Certified bond orders and spin correlations of a C₁₂H₁₂ non-Kekulé diradical with one hexagon in the Pariser–Parr–Pople model

The molecule is C₁₂H₁₂, with the SMILES [CH2]C(=C)c1cc([CH2])ccc1C=C. Its 12 carbons, numbered in that order, have one π orbital each, and the 12 bonds are 1–2–3, 4–5–6–7, 8–9–10–11–12, 2–4, 4–10 and 6–8. The Hamiltonian is H = −t Σ hᵢⱼ + U Σ nᵢ↑nᵢ↓ + Σ Vᵢⱼ(nᵢ − 1)(nⱼ − 1), where hᵢⱼ = Σσ (c†ᵢσ cⱼσ + h.c.) hops along a bond. Here t = 2.4 eV and U = 11.26 eV. The geometry is idealized as flat, with bonds of 1.4 Å, regular rings, radial bonds from the rings and 120° angles in the chains; 1–2–4–5 and 4–10–11–12 are trans. The last sum has each pair of atoms once. At r Å apart, Vᵢⱼ is Ohno's form U/√(1 + (Ur/14.4)²) rounded to 0.01 eV, which at the shortest distances gives 7.59 eV at 1.40 Å, 5.25 eV at 2.425 Å and 4.68 eV at 2.80 Å.

Consider the lowest state of this finite lattice model with 12 π electrons and total spin S = Sᶻ = 0, or the equal mixture if there are several. We bound its expectation values of 12 local operators X, such as h₁₁,₁₂, n₇↑n₇↓ and S₁₁·S₁₂. A bond's order is ⟨hᵢⱼ⟩/2.

Bounds are rounded outwards (lower ones down, upper ones up, after a tiny safety margin that can shift even round values). Ratios and percentages come from the printed numbers.

The Hückel levels are ±5.574, ±4.069, ±3.708, ±2.164, ±1.750 and 0 (twice) eV, so 12 free electrons leave an open shell, with two in the two orbitals at 0 eV. A Lanczos vector of spin 0 over 853,776 determinants shows that the lowest singlet has ⟨H⟩ ≤ −24.8110 eV, against −23.4105 eV for the best determinant found, a correlation energy of 1.4005 eV. So that singlet's ⟨X⟩ lies between the least and greatest values over all moments that obey its ceiling on ⟨H⟩, make ⟨A†B⟩ a positive semidefinite matrix, and have ⟨A†Z⟩ = 0 for Z = Σnᵢ − 12 and the total Sᶻ and S⁺. They are also invariant under spin rotations and particle–hole conjugation. A and B run over 1, cᵢσ, nᵢ, nᵢ↑nᵢ↓, cᵢ↑cᵢ↓ and the spins Sᵢ and the families below, together with adjoints, spin-rotated images and i ↔ j.

level | added | moments | ⟨H⟩ ≥ | room under the ceiling | room/correlation energy | seconds for all X
1 | nᵢ↓cᵢ↑ on the 12 atoms | 408 | −29.6855 | 4.8745 | 348% | 4.4
2 | c†ᵢσ cⱼσ′ and cᵢσ cⱼσ′ on the 12 bonds | 876 | −26.5508 | 1.7398 | 124% | 18
3 | Sᶻᵢcⱼ↑ + S⁻ᵢcⱼ↓ on the 12 bonds; nᵢcⱼ↑ on the 12 bonds | 1756 | −25.6282 | 0.8172 | 58% | 100
4 | stationarity conditions, ⟨[H, A†B]⟩ = 0, true of any eigenstate, for A and B of the form cᵢ↑ or nᵢ↓cᵢ↑ | 1888 | −25.6282 | 0.8172 | 58% | 140

Each end of each interval on ⟨X⟩ has its own verified certificate.

X | level 1 | level 2 | level 3 | level 4 | trial state
h₁₂ | [−1.00, 2.01] | [−0.06, 1.96] | [0.307, 1.859] | [0.307, 1.859] | 1.245
h₂₃ | [−0.99, 2.01] | [−0.06, 1.96] | [0.305, 1.859] | [0.305, 1.859] | 1.245
h₂₄ | [−1.00, 1.93] | [−0.26, 1.60] | [0.047, 1.361] | [0.047, 1.361] | 0.640
h₄₅ | [−0.82, 2.01] | [0.26, 1.90] | [0.565, 1.776] | [0.565, 1.776] | 1.287
h₄,₁₀ | [−0.87, 2.00] | [0.08, 1.78] | [0.359, 1.608] | [0.359, 1.608] | 1.073
h₁₁,₁₂ | [−0.81, 2.01] | [0.31, 2.01] | [0.793, 1.984] | [0.793, 1.984] | 1.713
h₁₁,₁₂ − h₂₄ | [−1.91, 2.85] | [−0.74, 2.05] | [−0.164, 1.735] | [−0.164, 1.735] | 1.073
n₆↑n₆↓ | [0.00, 0.49] | [0.05, 0.40] | [0.096, 0.338] | [0.096, 0.338] | 0.210
n₇↑n₇↓ | [−0.01, 0.51] | [−0.01, 0.37] | [0.007, 0.263] | [0.007, 0.263] | 0.096
S₁·S₃ | [−0.75, 0.75] | [−0.63, 0.65] | [−0.450, 0.549] | [−0.450, 0.549] | 0.148
S₂·S₄ | [−0.70, 0.70] | [−0.49, 0.26] | [−0.323, 0.104] | [−0.323, 0.104] | −0.064
S₁₁·S₁₂ | [−0.76, 0.76] | [−0.70, 0.12] | [−0.623, −0.086] | [−0.623, −0.086] | −0.432

No level proves that bond 11–12 has a higher order than 2–4 or that the spins on atoms 1 and 3 are ferromagnetically correlated, as in the trial state. Subtracting level 4's intervals of h₁₁,₁₂ and h₂₄ would give [−0.568, 1.937], 1.32 times as wide as bounding the difference itself. Stationarity narrows no interval at these digits.

A worse trial state raises the ceiling. At level 3 the interval for h₂₄ then grows like this:

ceiling raised by | room | interval | width/√room
0 | 0.8172 | [0.047, 1.361] | 1.5
0.8 | 1.6172 | [−0.250, 1.567] | 1.4
2 | 2.8172 | [−0.577, 1.756] | 1.4
10 | 10.8172 | [−1.722, 2.001] | 1.1

From the first row to the third, the width goes as the room to the power 0.46, near the ½ expected if the least energy at fixed ⟨X⟩ is quadratic in ⟨X⟩.